Delsarte–Yudin bounds for 36 particles on the sphere S⁶ with the soft-core repulsion 1/(1 + (r/1.2)⁶)

N = 36 classical particles lie on the unit sphere in ℝ⁷, and r is the chord between two. The energy E sums 1/(1 + (r/1.2)⁶) over all 630 pairs, and E₀ is its minimum. Particles may coincide.

Bounds are rounded outwards (lower ones down, upper ones up). Gaps and the slack on the trial come from the printed bounds.

Write 1/(1 + (r/1.2)⁶) as f(t), with t = x·y = 1 − r²/2. The zonal polynomials of S⁶ are P₁ = t, P₂ = (7t² − 1)/6, P₃ = (3t³ − t)/2, P₄ = (33t⁴ − 18t² + 1)/16, P₅ = (143t⁵ − 110t³ + 15t)/48, … By the addition theorem, each structure factor S_k = 1 + (1/18) Σ_pairs P_k(t) is a sum of squares. For h = Σ c_k P_k,
E = 648 c₀ − 18 h(1) + Σ_pairs (f − h) + 18 Σ_(k≥1) c_k S_k,
so E₀ ≥ 648 c₀ − 18 h(1) if h ≤ f and c₁, c₂, … ≥ 0. Numerically f = 0.351 + 0.623 P₁ + 0.381 P₂ − 0.0699 P₃ − 0.264 P₄ − 0.151 P₅ + 0.0233 P₆ + … The negative P₃ term rules out h = f.

Linear programs find h, and interval arithmetic proves h ≤ f. The dual optimum (uncertified) gives a particle w partners at each contact point t, and its first negative S_k shows the least degree worth trying next.
degree | t (w) with w ≥ 0.01 | f(t) | lower bound | next S_k ≤ −0.002 (k ≤ 14) | seconds
1 | −0.029 (35) | 0.255 | 160.9 | S₂ = −4.8 | 0.03
2 | −0.143 (31.5), 1 (3.5) | 0.2, 1 | 176.417 | – | 0.05

The best of 300 descents puts the particles on 8 sites, to within r = 0.02: 4 sites holding 5 and 4 sites holding 4. Pairs of sites lie at t = −0.171 (×6), −0.142 (×16), −0.113 (×6). Its S_k start 0.0063, 0.096, 6.7, 5.8, 3.4, 4.2. Its verified energy gives 176.417 ≤ E₀ ≤ 176.890. Random positions average 221.40, so the correlation energy (the amount that the upper bound saves) is 44.51. Relative to the correlation energy, the gap is 36% at degree 1 and 1.1% at 2.

A short certificate is exactly
h = 0.30001 + 0.49 P₁ + 0.2099 P₂,
with h ≤ f proved on 14 subintervals. It has h(1) = 0.99991 against f(1) = 1, so E₀ ≥ 176.408. Its slack on the trial is 0.482. From unrounded values, the S_k supply 86.8% of that, including S₁ (11.6%) and S₂ (75.2%). The table shares out the rest, assigning the trial's pairs to the nearest local minimum of f − h.
t | P₁, P₂ | f | h | pairs | share of slack
−1 | −1, 1 | 0.04458 | 0.01991 | 0 | 0%
−0.143 | −0.143, −0.143 | 0.19997 | 0.19996 | 566 | 12.0%
1 | 1, 1 | 1.00000 | 0.99991 | 64 | 1.2%

The same h gives E₀ ≥ 0.150005N² − 0.499955N for every N.
N | lower | trial's sites × occupancy | upper
34 | 156.40 | 6×4 + 2×3 + 2×2 | 158.66
35 | 166.257 | 3×5 + 5×4 | 166.716
36 | 176.408 | 4×5 + 4×4 | 176.890
37 | 186.85 | 3×5 + 4×4 + 2×3 | 188.87
38 | 197.60 | 5×5 + 2×4 + 1×3 + 1×2 | 199.26

Must particles come close? If all pairs have r ≥ r₀, h ≤ f is only needed there, and degree 14 gives E ≥ 176.494 for r₀ = 0.05, E ≥ 176.728 for r₀ = 0.1 and E ≥ 177.689 for r₀ = 0.2. The last exceeds the upper bound, so every ground state has a pair with r < 0.2.